Interstitial ordering on the fcc lattice, with a hard core, V₂, V₃, V₄ and V₅

The infinite fcc lattice consists of the integer points (x, y, z) with x + y + z even, with metric R² = x² + y² + z². Each site has an occupation n = 0 or 1, and H = Σ V nᵢnⱼ, counting each pair once, with couplings labelled by symmetry class. No two particles may form a pair of class 1. The particles model guest atoms in the octahedral holes of an fcc host, ignoring any lower symmetry of the host.

class | R² | example | pairs per site
1 | 2 | (0,0,0) to (1,1,0) | 6
2 | 4 | (0,0,0) to (2,0,0) | 3
3 | 6 | (0,0,0) to (2,1,1) | 12
4 | 8 | (0,0,0) to (2,2,0) | 6
5 | 10 | (0,0,0) to (3,1,0) | 12

Bound the least energy per site E₀ at each filling θ from 0 to close packing, for (V₂, V₃, V₄, V₅) = (4, 1, 1, −1) and (3, −2, −1, 1).

With spatial averages θ = ⟨n⟩ and P = ⟨nᵢnⱼ⟩, the energy per site is E = 3V₂P₂ + 12V₃P₃ + 6V₄P₄ + 12V₅P₅. An inequality that holds in every state of a small cluster can be averaged over all the cluster's symmetry images. That makes it a linear constraint on these moments in any configuration, periodic or not. Below, a, b, c, … are the values on a cluster's sites, in order, and brackets give the classes of their pairs. Coexisting domains of two structures attain the chord between their points (θ, E). Kanamori's method proves a chord to be E₀ by writing E minus the chord as a sum of nonnegative terms.

For (4, 1, 1, −1), E = 12P₂ + 12P₃ + 6P₄ − 12P₅. A search of periodic cells suggests these structures, with moments (θ, P₂, P₃, P₄, P₅):
I: the empty lattice; (0, 0, 0, 0, 0); E = 0
II: particles only where 4x − y + 3z ≡ 0 mod 13 (13-site cell); (1/13, 0, 0, 0, 1/52); E = −3/13
III: particles only where 3x − 2y − z ≡ 0 mod 7 (7-site cell); (1/7, 0, 1/28, 0, 1/28); E = 0
IV: particles only where 2x + z ≡ 0 mod 5 (5-site cell); (1/5, 1/15, 1/15, 0, 1/30); E = 6/5
V: particles only where 2x + z ≡ 0 mod 4 (4-site cell); (1/4, 1/6, 1/12, 1/12, 0); E = 7/2

On the 5-site cluster a (1,0,−1), b (0,0,0), c (2,0,0), d (1,3,0), e (1,0,1) [ab, ac, be, ce excluded; ae, bc in class 2; ad, bd, cd, de in 5], the integer N = a+b+c−d+e has ⟨N⟩ = 3θ and ⟨N²⟩ = 5θ + 4P₂ − 8P₅, so N(N−1) ≥ 0 gives L₁ = θ + 2P₂ − 4P₅ ≥ 0.
Chord I–II is exact, as E + 3θ = 3L₁ + 6P₂ + 12P₃ + 6P₄ ≥ 0.
On the 13-site cluster a (1,0,−1), b (0,1,−1), c (2,1,−1), d (1,2,−1), e (0,0,0), f (2,0,0), g (1,1,0), k (0,2,0), l (2,2,0), m (1,0,1), o (0,1,1), p (2,1,1), r (1,2,1), add these lines, whose means follow the arrows:
  −(a + b + c + d + e + f + g + k + l + m + o + p + r) → −13θ
  ad + am + bc + bo + cp + dr + ef + ek + fl + kl + mr + op → 12P₂
  ak + al + ao + ap + bf + bl + bm + br + ce + ck + cm + cr + de + df + do + dp + ep + er + fo + fr + km + kp + lm + lo → 24P₃
  ar + bp + co + dm + el + fk → 6P₄
Over 109 allowed states the least sum is −1, so L₂ = 1 − 13θ + 12P₂ + 24P₃ + 6P₄ ≥ 0.
Chord II–III is exact, as E − ((7/2)θ − 1/2) = 3L₁ + (1/2)L₂ + 3P₄ ≥ 0.
On a (1,1,−2), b (0,0,0), c (2,0,0), d (1,1,0), e (0,2,0), f (2,2,0), g (1,0,1), k (0,1,1), l (2,1,1), m (1,2,1), add:
  2a − (b + c + d + e + f + g + k + l + m) → −7θ
  bc + be + cf + ef + gm + kl − 2ad → 4P₂
  bl + bm + ck + cm + eg + el + fg + fk − (ab + ac + ae + af) → 4P₃
  bf + ce → 2P₄
  −(ag + ak + al + am) → −4P₅
Over 70 allowed states the least sum is −1, so L₃ = 1 − 7θ + 4P₂ + 4P₃ + 2P₄ − 4P₅ ≥ 0.
Chord III–IV is exact, as E − (21θ − 3) = 3L₃ ≥ 0.
On the tetrahedron a (0,0,0), b (2,0,0), c (0,2,0), d (0,0,2) [ab, ac, ad in 2; bc, bd, cd in 4], N = b+c+d−a has ⟨N⟩ = 2θ and ⟨N²⟩ = 4θ − 6P₂ + 6P₄, so N(N−1) ≥ 0 gives L₄ = θ − 3P₂ + 3P₄ ≥ 0.
On the tetrahedron a (0,−1,−1), b (2,0,0), c (1,1,0), d (1,0,1) [bc, bd, cd excluded; ab, ac, ad in 3], N = b+c+d−a has ⟨N⟩ = 2θ and ⟨N²⟩ = 4θ − 6P₃, so N(N−1) ≥ 0 gives L₅ = θ − 3P₃ ≥ 0.
On a (−2,0,0), b (0,0,0), c (1,1,0), d (1,0,1), e (0,1,1) [bc, bd, be, cd, ce, de excluded; ab in 2; ae in 3; ac, ad in 5], N = b+c+d+e−a has ⟨N⟩ = 3θ and ⟨N²⟩ = 5θ − 2P₂ − 2P₃ − 4P₅, so N(N−1) ≥ 0 gives L₆ = θ − P₂ − P₃ − 2P₅ ≥ 0.
On a (1,0,−1), b (1,−1,0), c (0,0,0), d (2,0,0), e (1,1,0), f (1,0,1), g (0,1,1), add:
  −(a + b + c + d + e + f + g) → −7θ
  af + be + cd → 3P₂
  ag + bg + dg → 3P₃
Over 14 allowed states the least sum is −1, so L₇ = 1 − 7θ + 3P₂ + 3P₃ ≥ 0.
Chord IV–V is exact, as E − (46θ − 8) = 2L₄ + 2L₅ + 6L₆ + 8L₇ ≥ 0.
Also 1/4 − θ = (3/4)L₆ + (1/4)L₇ + (3/2)P₅, so V is close-packed.

So at chemical potential μ the ground state has θ = 1/13 for −3 < μ < 7/2, θ = 1/7 for 7/2 < μ < 21 and θ = 1/5 for 21 < μ < 46. A linear program at fixed θ also bounds E₀, starting from the range that the one-site moment leaves each term alone (Fréchet's inequalities). The table gives its bound at the θ of II, III, IV and V as larger clusters are admitted, and the worst gap there, relative to |E| = 7/2 of V.

θ | 1/13 | 1/7 | 1/5 | 1/4 | gap
each term alone (Fréchet) | −12/13 | −12/7 | −12/5 | −3 | 186%
plus L on ≤ 4 sites | −12/13 | −12/7 | −12/5 | −3 | 186%
plus L on ≤ 5 sites | −3/13 | −3/7 | −3/5 | −3/4 | 121%
plus L on ≤ 7 sites | −3/13 | −3/7 | 6/5 | 7/2 | 12%
plus L on ≤ 10 sites | −3/13 | 0 | 6/5 | 7/2 | 0
plus L on ≤ 13 sites | −3/13 | 0 | 6/5 | 7/2 | 0

For (3, −2, −1, 1), E = 9P₂ − 24P₃ − 6P₄ + 12P₅. The candidates are:
I: θ = 0, E = 0
VI: particles only where 3x + 5y − z ≡ 0 mod 12 (6-site cell); (1/6, 0, 1/18, 1/36, 1/36); E = −7/6
V: θ = 1/4, E = −1

On a (0,−1,−1), b (−1,0,−1), c (2,1,−1), d (1,2,−1), e (−1,−1,0), f (1,−1,0), g (0,0,0), k (2,0,0), l (−1,1,0), m (1,1,0), o (0,2,0), p (2,2,0), r (0,−1,1), s (−1,0,1), t (2,1,1), u (1,2,1), add:
  2(f + k + l + o) + a + b + c + d + r + s + t + u → 16θ
  3(ar + bs + ct + du) + ef + el + fm + gk + go + kp + lm + op → 20P₂
  −(am + bm + cg + dg + gt + gu + mr + ms) − 3(ak + al + bf + bo + cf + co + dk + dl + fs + ft + kr + ku + lr + lu + os + ot) → −56P₃
  −2(ac + bd + fl + ko + rt + su) → −12P₄
  4(fo + kl) + 2(ad + bc + ru + st) + ao + bk + cl + df + ek + eo + fp + fu + ks + lp + lt + or → 28P₅
  2(au + bt + cs + dr) − (ap + bp + ce + de + et + eu + pr + ps) → 0, in a further class 7, with R² = 14
Over 434 allowed states the least sum is 0, so L₈ = 4θ + 5P₂ − 14P₃ − 3P₄ + 7P₅ ≥ 0.
On a (1,0,−1), b (0,1,−1), c (2,1,−1), d (1,2,−1), e (1,−1,0), f (0,0,0), g (2,0,0), k (1,1,0), l (0,2,0), m (2,2,0), o (0,−1,1), p (2,−1,1), r (1,0,1), s (0,1,1), t (2,1,1), u (1,2,1), v (1,−1,2), w (0,0,2), β (2,0,2), γ (1,1,2), add:
  2(a + e + f + g + s + t + u + γ) + b + c + l + m + o + p + w + β → 24θ
  3(bc + lm + op + wβ) + ad + ar + bs + ct + du + ek + ev + fl + fw + gm + gβ + kγ + os + pt + ru + vγ − 2(fg + st) → 24P₂
  −(as + at + bg + br + cf + cr + es + et + fp + fu + fγ + go + gu + gγ + ko + kp + kw + kβ + lr + lt + mr + ms + sβ + tw) − 3(al + am + ao + ap + be + bu + ce + cu + ew + eβ + lγ + mγ + oγ + pγ + uw + uβ) − 4(ft + gs) → −80P₃
  −(bt + cs + fm + fβ + gl + gw + ot + ps) − 2(bo + cp + lw + mβ) − 4(au + eγ) → −24P₄
  4(aγ + eu) + 3(bw + cβ + lo + mp) + 2(aw + aβ + bγ + cγ + el + em + ou + pu) + av + de + dγ + uv → 40P₅
  2(bβ + cw + lp + mo) − (bv + cv + do + dp + dw + dβ + lv + mv) → 0, in class 7
Over 938 allowed states the least sum is 0, so L₉ = 3θ + 3P₂ − 10P₃ − 3P₄ + 5P₅ ≥ 0.
Chord I–VI is exact, as E + 7θ = L₈ + L₉ + P₂ ≥ 0.
On a (0,0,0), b (2,0,0), c (−1,1,0), d (−1,0,1), e (1,2,1), f (1,1,2), add:
  e + f → 2θ
  ab → P₂
  −(ae + af + be + bf + ce + df) → −6P₃
  −(cf + de) → −2P₄
  bc + bd → 2P₅
Over 24 allowed states the least sum is 0, so L₁₀ = 2θ + P₂ − 6P₃ − 2P₄ + 2P₅ ≥ 0.
On a (0,0,0), b (2,0,0), c (−1,1,0), d (1,1,0), e (−1,0,1), f (1,0,1), g (0,1,1), k (2,1,1), add:
  −(a + b + c + d + e + f + g + k) → −8θ
  ab + cd + ef + gk → 4P₂
  ak + bg + cf + de → 4P₃
  bc + be + ck + ek → 4P₅
Over 21 allowed states the least sum is −1, so L₁₁ = 1 − 8θ + 4P₂ + 4P₃ + 4P₅ ≥ 0.
Chord VI–V is exact, as E − (2θ − 3/2) = 4L₅ + 3L₁₀ + (3/2)L₁₁ ≥ 0.
So θ = 1/6 for −7 < μ < 2.

The searches whose results were kept took 0.8 s, with candidate clusters and inequalities already listed.